The transverse-field Ising model on a polyhedron of 12 triangles and 4 quadrilaterals, at Γ = 4

With Pauli matrices on 12 sites, H = C − Γ Σ Xᵢ and C = Σ J ZᵢZⱼ over 26 bonds:
J = 2 on 7–8, 7–10, 7–11, 8–9, 8–11, 8–12, 9–10, 9–12, 10–11, 10–12, 11–12
J = 1 on 1–3, 1–6, 2–3, 2–4, 2–6, 3–4, 3–5, 4–6, 5–6
J = −1 on 1–2, 1–10, 3–9, 4–5, 5–8, 6–7
Bound the lowest energy E₀.

Bounds are rounded outwards (lower ones down, upper ones up), and the values g(b) are rounded down before they are summed. Errors come from the printed bounds.

C is least, −23, in 6 configurations, such as {1,2,4,5,8,10} down, which frustrates 2–4, 7–11, 9–12, 11–12. So −23 − 12×4 = −71 ≤ E₀ ≤ −48, the energy with every X = 1. Give each site half of its bonds' energy, of size at most ½Σ|J|. Xᵢ anticommutes with that, so E₀ ≥ −4×√(4² + 2²) − 2×√(4² + 2.5²) − 2×√(4² + 3.5²) − 2×√(4² + 4²) − 2×√(4² + 4.5²) ≥ −61.308.

No off-diagonal element is positive, so E₀ ≥ min Hψ/ψ over configurations, for any ψ > 0 (Barta). Take ψ = r^(C/2) with r = 0.9022. If flipping site i raises C by 2bᵢ, then Hψ/ψ = Σ g(bᵢ) with g(b) = −b/2 − 4×0.9022ᵇ, which is at least −6.085 at b = 9, −5.756 at 8, −5.447 at 7, −4.891 at 5, −4.651 at 4, −4.438 at 3, −4.256 at 2, −4.109 at 1, −4 at 0, −3.934 at −1, −3.915 at −2, −3.947 at −3, −4.038 at −4, −4.192 at −5, −4.722 at −7, −5.113 at −8, −5.601 at −9. The worst configuration at 9 of the 27 values of C:
C | configurations | down spins of the worst | Hψ/ψ
−23 | 6 | {1,2,4,5,8,10} | 2g(9) + 2g(5) + 2g(4) + 2g(3) + 2g(2) + 2g(0) ≥ −56.642
−19 | 12 | {1,2,5,8,10} | 2g(9) + 2g(4) + 4g(3) + g(2) + 2g(0) + g(−2) ≥ −55.395
−17 | 8 | {3,6,9,11} | g(8) + g(7) + g(5) + 2g(4) + g(3) + 2g(2) + 2g(1) + g(0) + g(−3) ≥ −54.511
−3 | 566 | {1,2,4,5,11} | g(8) + 2g(5) + 4g(2) + g(−1) + g(−4) + 3g(−5) ≥ −53.11
5 | 344 | {1…5,8} | g(9) + g(5) + g(2) + 3g(0) + g(−1) + g(−3) + 2g(−4) + g(−5) + g(−9) ≥ −52.982
13 | 68 | {1,2,4,5} | 2g(5) + 4g(2) + 2g(−5) + 2g(−8) + 2g(−9) ≥ −56.618
15 | 44 | {1,3,5,6,7} | g(7) + g(1) + 2g(0) + g(−1) + 3g(−4) + 2g(−5) + g(−7) + g(−8) ≥ −51.823
17 | 24 | {1,2,5} | g(4) + 2g(3) + g(2) + g(0) + g(−2) + 2g(−5) + 2g(−8) + 2g(−9) ≥ −55.51
33 | 2 | {1…6} | 4g(−2) + 2g(−5) + 2g(−7) + 2g(−8) + 2g(−9) ≥ −54.916
The other 18 values of C give at least −55.425, so Barta's bound is E₀ ≥ −56.642.

The eigenvector certifies −51.29633 ≤ E₀ ≤ −51.29632. It has mean X ≈ 0.93, and weight ≈ 0.032 on the 6 minima of C. Optimized Barta and Rayleigh bounds, with sizes counted after symmetry, and errors from that upper end relative to the 3.29632 that it gains below −48:
  log ψ ∝ C (1 parameter): −56.632 (162%) and −51.146 (4.6%)
  a weight per bond (10 parameters): −53.947 (80%) and −51.190 (3.2%)
  + ZᵢZⱼ at distance 2 (22 parameters, 0.2 s): −52.050 (23%) and −51.2898 (0.20%)
  + all ZᵢZⱼ (27 parameters, 0.3 s): −51.715 (13%) and −51.2941 (0.067%)
  + any function of each bᵢ (44 parameters, 0.6 s): −51.455 (4.8%) and −51.2957 (0.019%)
Minimizing ⟨H⟩ subject only to ⟨O†O⟩ ≥ 0 needs no enumeration. It gives −51.542 (7.5%; 87 moments) with O spanned by 1 and single Paulis, −51.542 (7.5%; 231 moments) with bond ZZ too and −51.3049 (0.26%; 1752 moments, 4 s) with all bond strings.

The two simple lower bounds at other fields, each retuned, with wC shared out among the sites and the rest bounded by C's minimum:
Γ | w | anticommutation ≥ | r | Barta ≥ | E₀ ≤
0.25 | 0.05 | −25.41 | 0.666 | −24.05 | −23.44
1 | 0.25 | −32.58 | 0.784 | −28.77 | −25.89
3 | 0.75 | −51.74 | 0.8802 | −46.42 | −40.54
10 | 1 | −126.07 | 0.9542 | −124.13 | −121.35